Exactly solvable pieces for the spin-3/2 Heisenberg model on the square lattice with third-neighbour bonds, J = (1, 1/4)

Spins 3/2 sit on the infinite square lattice with third-neighbour bonds. Its 2D cell has one site (A), and A(1,0) is A shifted by (1,0) cells. Each cell's four bonds form two symmetry classes:
class 1, J₁ = 1: A–A(1,0), A–A(0,1) (first neighbours, making a connected net)
class 2, J₂ = 1/4: A–A(2,0), A–A(0,2) (third neighbours, making separate nets)
H = Σ J Sᵢ·Sⱼ counts each bond once, with ħ = 1. Bound the ground-state energy per site, e.

Decimal bounds are rounded outwards (lower ones down, upper ones up). Gaps and percentages come from the printed numbers.

Let cₖ be the mean of ⟨S·S⟩ over class k. The classes have 2 and 2 bonds per site, so e = 2c₁ + (1/2)c₂. An operator inequality on a small piece, averaged over its symmetry copies, constrains c₁ and c₂ in any state. Minimizing e under such constraints gives a lower bound. A piece's sites are numbered as listed, and a sum of spins shares its letter with its quantum number.

Single bonds allow −15/4 ≤ c₁, c₂ ≤ 9/4, so e ≥ −75/8, with the optimum c = (−15/4, −15/4).

Stars.
(a) On the four-arm star {A, A(1,0), A(−1,0), A(0,1), A(0,−1)}, K = S₂+S₃+S₄+S₅ and T = S₁+K give S₁·K = (1/2)T(T+1) − (1/2)K(K+1) − 15/8, with minimum −21/2 at (K, T) = (6, 9/2) (next −9 at (5, 7/2), then −15/2 at (4, 5/2)). Its four bonds of class 1 give 4c₁ ≥ −21/2, which the last optimum's −15 violates.
(b) On the eight-arm star {A, A(1,0), A(−1,0), A(0,1), A(0,−1), A(2,0), A(−2,0), A(0,2), A(0,−2)}, K = S₂+…+S₉ and T = S₁+K give S₁·K = (1/2)T(T+1) − (1/2)K(K+1) − 15/8, with minimum −39/2 at (K, T) = (12, 21/2) (next −18 at (11, 19/2), then −33/2 at (10, 17/2)). Its bonds 1–2, 1–3, 1–4, 1–5 (class 1) and 1–6, 1–7, 1–8, 1–9 (class 2) give 4c₁ + 4c₂ ≥ −39/2, which the last optimum's −30 violates.
By (a) and (b), e = (3/8)(4c₁) + (1/8)(4c₁ + 4c₂) ≥ −63/16 − 39/16 = −51/8, now at c = (−21/8, −9/4).

Simplices.
(c) On the triangle {A, A(1,0), A(−1,0)}, T = S₁+S₂+S₃ gives S₁·S₂ + S₁·S₃ + S₂·S₃ = (1/2)T(T+1) − 45/8, with minimum −21/4 at T = 1/2 (next −15/4 at 3/2, then −5/4 at 5/2). Its bonds 1–2, 1–3 (class 1) and 2–3 (class 2) give 2c₁ + c₂ ≥ −21/4, which the last optimum's −15/2 violates.
By (a) and (c), e = (1/4)(4c₁) + (1/2)(2c₁ + c₂) ≥ −21/8 − 21/8 = −21/4, now at c = (−21/8, 0).

Complete multipartite pieces.
(d) On the square {A, A(1,0), A(−1,0), A(2,0)} (opposite corners first), K = S₁+S₂, L = S₃+S₄ and T = K+L give K·L = (1/2)T(T+1) − (1/2)L(L+1) − (1/2)K(K+1), with minimum −12 at (K, L, T) = (3, 3, 0) (next −11 at (3, 3, 1)). Its bonds 1–3, 2–4 (class 1) and 1–4, 2–3 (class 2) give 2c₁ + 2c₂ ≥ −12, which the last optimum's −21/4 satisfies.
They gain nothing, as c = (−21/8, 0) still satisfies all 3 inequalities kept for these pieces. The others are 4c₁ ≥ −12, from equal weights on the square {A, A(1,1), A(1,0), A(0,1)} (opposite corners first); and 4c₂ ≥ −12, from equal weights on the square {A, A(2,2), A(2,0), A(0,2)} (opposite corners first).

Pieces with weighted inner bonds.
(e) On the bow tie {A, A(1,0), A(−1,0), A(0,1), A(0,−1)}, K = S₂+S₃, L = S₄+S₅, M = K+L and T = S₁+M give 2S₁·M + S₄·S₅ + S₂·S₃ = T(T+1) − M(M+1) + (1/2)L(L+1) + (1/2)K(K+1) − 45/4, with minimum −33/2 at (K, L, M, T) = (2, 2, 4, 5/2), (2, 3, 5, 7/2) and (3, 3, 6, 9/2) (next −31/2 at (1, 2, 3, 3/2) and (1, 3, 4, 5/2)), up to swapping like groups of sites. Its bonds 1–2, 1–3, 1–4, 1–5 (class 1) and 2–3, 4–5 (class 2), counted with their weights, give 8c₁ + 2c₂ ≥ −33/2, which the last optimum's −21 violates.
By (e), e = (1/4)(8c₁ + 2c₂) ≥ −33/8, now at c = (−21/8, 9/4).

Trial states give upper bounds.
Put A up, reversing with each step along the first or second axis. Then 2 of 2 and 0 of 2 bonds are antiparallel, so c = (−9/4, 9/4) and e ≤ −27/8 = −3.375.
On each antiparallel bond, with i up and j down, now apply exp(−2iθ SˣᵢSʸⱼ), and write s = sin θ, u = cos θ. These gates commute, and a partner of spin S shortens a site's mean spin by u^(2S). Summing 2S over a site's partners gives m = 12. With g = uᵐ⁻¹, a gated bond's ⟨S·S⟩ is multiplied by gᵢgⱼ + s(gᵢ + gⱼ), and any other's by u^(2S) for each partner that its ends don't share:
  c₁ = −(9/4)u²² − (9/2)su¹¹
  c₂ = (9/4)u¹⁸
At s = 0.11, c ≈ (−2.43094, 2.01651) and e ≤ −3.8536.
Or isolate the square {A, A(1,1), A(1,0), A(0,1)}, repeated by (2,0) and (0,2). Rotation-averaged ground states make all other bonds vanish. On {A, A(1,1), A(1,0), A(0,1)}, the levels are those of (d). So e ≤ (−12)/4 = −3.

Each row keeps the pieces above it, except in the last column. Gaps run from the exact fractions above to the −3.8536 of the gated state, relative to its magnitude.
pieces added | inequalities kept for these pieces (the strongest for each left side) | e ≥ | gap | e ≥ from these and single bonds
single bonds | 4 | −9.3750 | 143% | −9.3750
stars | 7 | −6.3750 | 65% | −6.3750
simplices | 1 | −5.2500 | 36% | −6.3750
complete multipartite pieces | 3 | −5.2500 | 36% | −7.5000
pieces with weighted inner bonds | 61 | −4.1250 | 7.0% | −4.1250
The last column also rests on:
  for simplices, e = c₁ + (1/2)(2c₁ + c₂) ≥ −15/4 − 21/8 = −51/8
  for complete multipartite pieces, e = (1/4)(2c₁ + 2c₂) + (3/8)(4c₁) ≥ −3 − 9/2 = −15/2
Of the inequalities kept in all rows together, 65 aren't printed above, as no bound in the table needs them.

So −4.1250 ≤ e ≤ −3.8536. With e ≤ −3.8536, single bonds and the lettered inequalities force −2.625 ≤ c₁ ≤ −1.228; c₂ ≥ −2.793.

Varying J₂ alone also uses:
  4c₂ ≥ −21/2, from equal weights on the four-arm star {A, A(2,0), A(−2,0), A(0,2), A(0,−2)}
  28c₁ + 16c₂ ≥ −63, from weights 4 (1–2, 1–3, 1–4, 1–5, 1–6, 1–7, 1–8, 1–9) and 3 (2–3, 4–5, 6–7, 8–9) on the four-triangle windmill {A, A(1,0), A(2,0), A(−1,0), A(−2,0), A(0,1), A(0,2), A(0,−1), A(0,−2)}
The bound is then a broken line:
J₂ | optimal c | e ≥
0 to 1/4 | (−21/8, 9/4) | −21/4 + (9/2)J₂
1/4 to 4/7 | (−23/12, −7/12) | −23/6 − (7/6)J₂
4/7 to 2 | (−3/4, −21/8) | −3/2 − (21/4)J₂